Twelve pairs in 24 random-matrix levels, with a coupling of finite range in energy

A grain has 24 twofold levels at ε₁, …, ε₂₄ = 0, 0.7, 1.7, 2, 2.5, 4.9, 6.3, 6.9, 8.2, 9, 9.9, 11.3, 12.6, 13, 13.4, 15.5, 16.4, 17.2, 18.2, 19.4, 20.5, 21.5, 22.5, 23. With b_i† creating a pair in level i and n_i = b_i†b_i = 0 or 1, H = Σ 2ε_i n_i − Σ G_ij b_i†b_j, where G_ij = 0.4 for |i − j| ≤ 3 and 0 beyond. Bound the lowest energy E of 24 electrons that are all paired (2,704,156 states).

Bounds are rounded outwards (lower ones down, upper ones up). Gaps come from the printed numbers.

The best single filling of twelve levels gives E ≤ 126.8 − 4.8 = 122. Second-order perturbation theory lowers that by 0.4²/2.6 + 0.4²/3.4 + 0.4²/4.2 + 0.4²/5.4 + … (6 terms) ≈ 0.224, to 121.776, which the bounds below show to be over E. ⟨H⟩ is linear in the positive matrix P_ij = ⟨b_i†b_j⟩ of trace 12, and a single pair's energies are ≥ −0.66, 0.96, 2.83, 3.75, …, so E ≥ 12·(−0.66) = −7.92. Yang's cap of 12·13/24 = 13/2 on P's eigenvalues gives E ≥ (13/2)·(−0.66) + (11/2)·0.96 ≥ 0.99.

Projected BCS gives E ≤ 121.710, a gain of 0.29 on the single filling, and gaps are shares of that. Minimizing ⟨H⟩ under more and more conditions that every state obeys (⪰ 0 marks a Gram matrix) gives lower bounds:
(1) P ⪰ 0, ⟨n_i⟩ ≤ 1 and Σ⟨n_i⟩ = 12 (300 moments, 0.1 s): E ≥ 97.404, gap 8381%. This optimum has |P(1,2)| = 1.00, above √((1 − ⟨n₁⟩)(1 − ⟨n₂⟩)) = √((1 − 1.00)(1 − 1.00)), which (2) forbids.
(2) Holes, ⟨b_i b_j†⟩ ⪰ 0 (300 moments, 0.1 s): E ≥ 121.677, gap 11%.
(3) Positive density matrices for all 276 sets of two levels (576 moments, 0.8 s): E ≥ 121.677, no gain to these digits.
(4) ⟨n_i n_j⟩ ⪰ 0 and Σ_j ⟨n_i n_j⟩ = 12⟨n_i⟩ (576 moments, 1 s): E ≥ 121.679, gap 11%.
(5) The 48 matrices ⟨m b_i†b_j + (1 − m) b_j b_i†⟩ ⪰ 0, with m = n_k or 1 − n_k and i, j ≠ k (576 moments, 2 s): E ≥ 121.681, gap 10%.
At (5), dropping (2) gives 121.681, (3) gives 121.677 and (4) gives 121.680.

Some of the moments at some of these optima (uncertified), beside the trial states':
optimum | (1) | (2) | (4) | (5) | projected BCS
⟨n₁⟩ | 1.00 | 1.00 | 1.00 | 1.00 | 1.00
⟨n₉⟩ | 1.00 | 1.00 | 1.00 | 1.00 | 1.00
⟨n₁₀⟩ | 1.00 | 0.99 | 0.99 | 0.99 | 1.00
⟨n₁₁⟩ | 1.00 | 0.98 | 0.98 | 0.98 | 0.98
⟨n₁₂⟩ | 0.85 | 0.91 | 0.92 | 0.91 | 0.92
⟨n₁₃⟩ | 0.10 | 0.06 | 0.06 | 0.06 | 0.06
⟨n₁₄⟩ | 0.04 | 0.04 | 0.03 | 0.03 | 0.03
⟨n₁₅⟩ | 0.01 | 0.02 | 0.02 | 0.02 | 0.01
⟨n₁₆⟩ | 0.0006 | 0.0008 | 0.0007 | 0.0008 | 0.0007
P(12,1) | 0.92 | 0.00 | 0.00 | 0.00 | 5×10⁻⁷
P(12,11) | 0.92 | 0.04 | 0.04 | 0.04 | 0.04
P(12,13) | 0.29 | 0.21 | 0.19 | 0.20 | 0.21
P(12,14) | 0.18 | 0.16 | 0.16 | 0.16 | 0.15
P's top eigenvalue | 12.00 | 1.11 | 1.10 | 1.10 | 1.09

In all, E is 121.681 to 121.710, with the lower bound from step (5), whose own certificate isn't printed. Other sectors are bounded by separate runs of step (5) and of the trial states. A single electron added to level 13 blocks it and brings ε = 12.6, for an energy of 134.469 to 134.479, while 12 pairs have 121.681 to 121.710 and 13 have 146.162 to 146.185. The first minus the mean of the other two, an odd–even difference, is 0.521 to 0.558, so an unpaired electron in this level costs energy.